Frustrating spins 2 and 5/2 on a 2×3 grid

Sites 1, 3, 4, 6 have spin s = 5/2; sites 2, 5 have spin s = 2. H = Σ J Sᵢ·Sⱼ over 7 bonds:
J = 2 on 1–2, 2–3, 4–5, 5–6
J = −1 on 1–4, 3–6
J = x on 2–5
As x rises from 0, bound the first point x* at which the ground state's total spin changes.

Bounds are rounded outwards (lower ones down, upper ones up), and the intercepts and slopes of the states' lines are rounded up. Percentages come from the printed bounds.

Write H = A + xB. For x ≤ 0, Lieb–Mattis applies to the sublattices {1,3,4,6} and {2,5}, of spins 4×5/2 = 10 and 2×2 = 4, so S = 6. Let E be the lowest energy with S = 6, and F that of the other 14 sectors. Certified diagonalization (0.2 s) gives, at x = 0:
S | multiplets | energy ≥ | slope ⟨B⟩ ≤
2 | 381 | −42.891 | 2.810
3 | 454 | −46.849 | 3.139
4 | 470 | −50.891 | 3.260
5 | 435 | −54.972 | 3.324
6 | 365 | −59.095 | 3.333
7 | 280 | −51.560 | 3.514
8 | 196 | −43.200 | 3.271
9 | 124 | −33.783 | 3.470
The 7 sectors left out have energy ≥ −39.122.

Split B into solvable pieces:
  S₂·S₅ ≥ −2×(2 + 1) = −6
So B ≥ −6. By Weyl, F ≥ −54.972 − 6x while E's state at x = 0 gives E ≤ −59.094 + 3.333x, so x* ≥ 4.122/9.333 ≥ 0.441.

E and F are concave, so they lie above their chords and below their states' lines ⟨A⟩ + x⟨B⟩. The spin holds while one of E's lines is under F's chords, and has changed once one of F's lines is under E's chords. A coarse scan first finds the spin changed at x = 3, so start there.
x = 3: E ≥ −54.315 with line −49.26 − 1.684x, and F ≥ −54.682 (S = 7) with line −47.113 − 2.522x.
  −59.094 + 3.333x minus F's chord is −4.122 at 0 and 5.587 at 3, so x* ≥ 3×4.122/9.709 ≥ 1.27.
  −47.113 − 2.522x minus E's chord is 11.982 at 0 and −0.364 at 3, so x* ≤ 3×11.982/12.346 ≤ 2.92.
x = 2: E ≥ −53.98 with line −56.106 + 1.064x, and F ≥ −52.551 (S = 7) with line −49.032 − 1.759x.
  [0, 2] is safe: at worst, where two of E's lines meet at 2.988/2.269, −54.704 < −53.378.
  −56.106 + 1.064x minus F's chord is −1.427 at 2 and 1.768 at 3, so x* ≥ 2 + 1×1.427/3.195 ≥ 2.44.
  −47.113 − 2.522x minus E's chord is 1.823 at 2 and −0.364 at 3, so x* ≤ 2 + 1×1.823/2.187 ≤ 2.84.
x = 2.6: E ≥ −53.843 with line −52.176 − 0.64x, and F ≥ −53.737 (S = 7) with line −48.008 − 2.203x.
  [2, 2.6] is safe: at worst, at 2.6, −53.840 < −53.737.
  −52.176 − 0.64x minus F's chord is −0.103 at 2.6 and 0.586 at 3, so x* ≥ 2.6 + 0.4×0.103/0.689 ≥ 2.659.
  −48.008 − 2.203x minus E's chord is 0.1072 at 2.6 and −0.302 at 3, so x* ≤ 2.6 + 0.4×0.1072/0.4092 ≤ 2.705.
x = 2.73: E ≥ −53.95 with line −51.206 − 1.004x, and F ≥ −54.03 (S = 7) with line −47.734 − 2.305x.
  −52.176 − 0.64x minus F's chord is −0.103 at 2.6 and 0.1068 at 2.73, so x* ≥ 2.6 + 0.13×0.103/0.2098 ≥ 2.663.
  −48.008 − 2.203x minus E's chord is 0.1072 at 2.6 and −0.07219 at 2.73, so x* ≤ 2.6 + 0.13×0.1072/0.17939 ≤ 2.678.
x = 2.67: E ≥ −53.894 with line −51.6538 − 0.8389x, and F ≥ −53.8928 (S = 7) with line −47.8631 − 2.2582x.
  [2.6, 2.67] is safe: at worst, at 2.67, −53.8936 < −53.8928.
  −51.6538 − 0.8389x minus F's chord is −0.000863 at 2.67 and 0.086003 at 2.73, so x* ≥ 2.67 + 0.06×0.000863/0.086866 ≥ 2.6705.
  −47.8631 − 2.2582x minus E's chord is 0.001506 at 2.67 and −0.077986 at 2.73, so x* ≤ 2.67 + 0.06×0.001506/0.079492 ≤ 2.6712.

So 2.6705 ≤ x* ≤ 2.6712. The width is 0.026% of the lower end, and Weyl's bound reached 17% of that end. Classical spins start to cant near 1.39. Further diagonalization finds a ground state with S = 7 at x = 2.68, 3 and 5; S = 8 at x = 10.